Enclosing the natural occupation numbers of FSiCl

FSiCl lies in the yz plane, with z pointing from Si to Cl and F on the +y side. It has F–Si = 1.63 Å, Si–Cl = 2.11 Å and ∠FSiCl = 101°. Ĥ is the Coulomb Hamiltonian of 8 electrons (32 more are frozen) in 7 orbitals: 14a′² 4a″² 15a′² 16a′² of Hartree–Fock (RHF) in cc-pVDZ, and the span of their 3 most occupied MP2 natural virtuals. Its rounded integrals define a finite-basis problem, not the continuum one. Energies are in mEh, with totals counted from E(RHF) = −847.951 Eh. The Fock levels are 14a′ −591 (55% on Cl), 4a″ −481 (95% on Cl), 15a′ −478 (93% on Cl), 16a′ −392 (68% on Si), 5a″ 167, 17a′ 370 and 18a′ 539. Percentages are uncertified weights of orbitals on atoms and, below, of vectors in excitations i → a of the RHF determinant (only the largest are listed).

ψ is the lowest of 260 ¹A′ states (in Cs), and n₁ ≥ … ≥ n₇ are the eigenvalues of its spin-summed one-electron density matrix. Given sharp floors L under its energy and β under the next level, bound them from the energies E and occupations of trial states φ: configuration interaction truncated by excitation rank. Bounds are rounded outwards. Widths are taken from the printed bounds; other table entries, intermediate steps and diagnostics use unrounded values.

As an exception, sums of occupations come from their rounded bounds. The margin (±) from Weyl's inequality is rounded up.

The second ¹A′ level (85% 4a″ → 5a″), rounded down, is β = 349. A verified Cholesky factorization of Ĥ − β plus a rank-one term proves that only ψ lies below it (this step needs the whole matrix, and is not timed below). A converged Temple bound gives L ≈ −38.011. By Eckart, the angle between φ and ψ has sin²θ ≤ (E − L)/(β − L). Half of any orbital's occupation is a probability, sin²α, and no measurement separates two states by more than their angle, so α moves by at most θ. By min–max this holds for each n_k.

CISD lies 1.1969 above L, so θ ≤ arcsin √(1.1969/387.011) ≈ 0.05565. Its n₅ = 0.0226 has α = 0.1066, so ψ's lies between 2 sin²(0.1066 − θ) and 2 sin²(0.1066 + θ), in [0.005, 0.053]. Its n₄ = 1.9803 has α = 1.4714, so ψ's lies between 2 sin²(1.4714 − θ) and 2 sin²(1.4714 + θ), in [1.952, 1.997]. Weyl's inequality with the trace distance gives only n₅ = 0.0226 ± 0.112, which does not even prove it positive. The last column divides by the uncertified true n₅ = 0.0254.
φ | dimension | ms to find φ | E − L | θ ≤ | true θ (uncertified) | n₄ of φ | of ψ | n₅ of φ | of ψ | width/n₅
RHF | 1 | <0.1 | 38.0 | 0.319 | 0.17 | 2 | [1.803, 2] | 0 | [0, 0.197] | 7.8
CISD | 51 | 0.4 | 1.20 | 0.0557 | 0.023 | 1.9803 | [1.952, 1.997] | 0.0226 | [0.005, 0.053] | 1.9
CISDT | 134 | 0.8 | 0.732 | 0.0435 | 0.018 | 1.9797 | [1.958, 1.994] | 0.0239 | [0.008, 0.047] | 1.5
CISDTQ | 222 | 2 | 0.0211 | 0.00739 | 0.0025 | 1.9785 | [1.9753, 1.9815] | 0.0253 | [0.0221, 0.0288] | 0.26
CISDTQ5 | 253 | 3 | 0.00203 | 0.00229 | 0.00075 | 1.9785 | [1.9775, 1.9795] | 0.0254 | [0.0243, 0.0265] | 0.087

With CISDTQ5's θ ≤ 0.00229:
occupation | φ's natural orbital | in φ | α | in ψ
n₁ | 98% 15a′ | 1.9888 | 1.4959 | [1.9881, 1.9895]
n₂ | 100% 4a″ | 1.9887 | 1.4957 | [1.9880, 1.9895]
n₃ | 81% 14a′ | 1.9850 | 1.4841 | [1.9841, 1.9858]
n₄ | 79% 16a′ | 1.9785 | 1.4669 | [1.9775, 1.9795]
n₅ | 100% 5a″ | 0.0254 | 0.1129 | [0.0243, 0.0265]
n₆ | 90% 17a′ | 0.0203 | 0.1010 | [0.0194, 0.0213]
n₇ | 90% 18a′ | 0.0133 | 0.0815 | [0.0125, 0.0141]

The weak occupations, from n₅ on, add up to [0.0562, 0.0619], while 8 less the others gives [0.0557, 0.0623]. Between 0.02 and 1.98, a common rule for choosing active orbitals, lie n₄ to n₅, and n₆ remains undecided. Lowering L by 0.1 would widen n₅ to [0.018, 0.034], by 1 to [0.007, 0.054] and by 10 to [0, 0.145].

Varying F–Si, with new orbitals, CISDTQ5 gives:
F–Si | E − L | β − L | θ ≤ | n₄ of φ | of ψ | n₅ of φ | of ψ
1.40 Å | 0.00251 | 392 | 0.00254 | 1.9778 (16a′) | [1.9766, 1.9789] | 0.0281 (5a″) | [0.0269, 0.0294]
1.63 Å | 0.00203 | 387 | 0.00229 | 1.9785 (16a′) | [1.9775, 1.9795] | 0.0254 (5a″) | [0.0243, 0.0265]
1.90 Å | 0.000576 | 373 | 0.00125 | 1.9777 (16a′) | [1.9771, 1.9782] | 0.0220 (5a″) | [0.0214, 0.0225]
2.60 Å | 0.00979 | 379 | 0.00509 | 1.9547 (16a′) | [1.9516, 1.9578] | 0.0462 (17a′) | [0.0432, 0.0494]

So n₅ is lower at 1.90 Å than at any other value shown.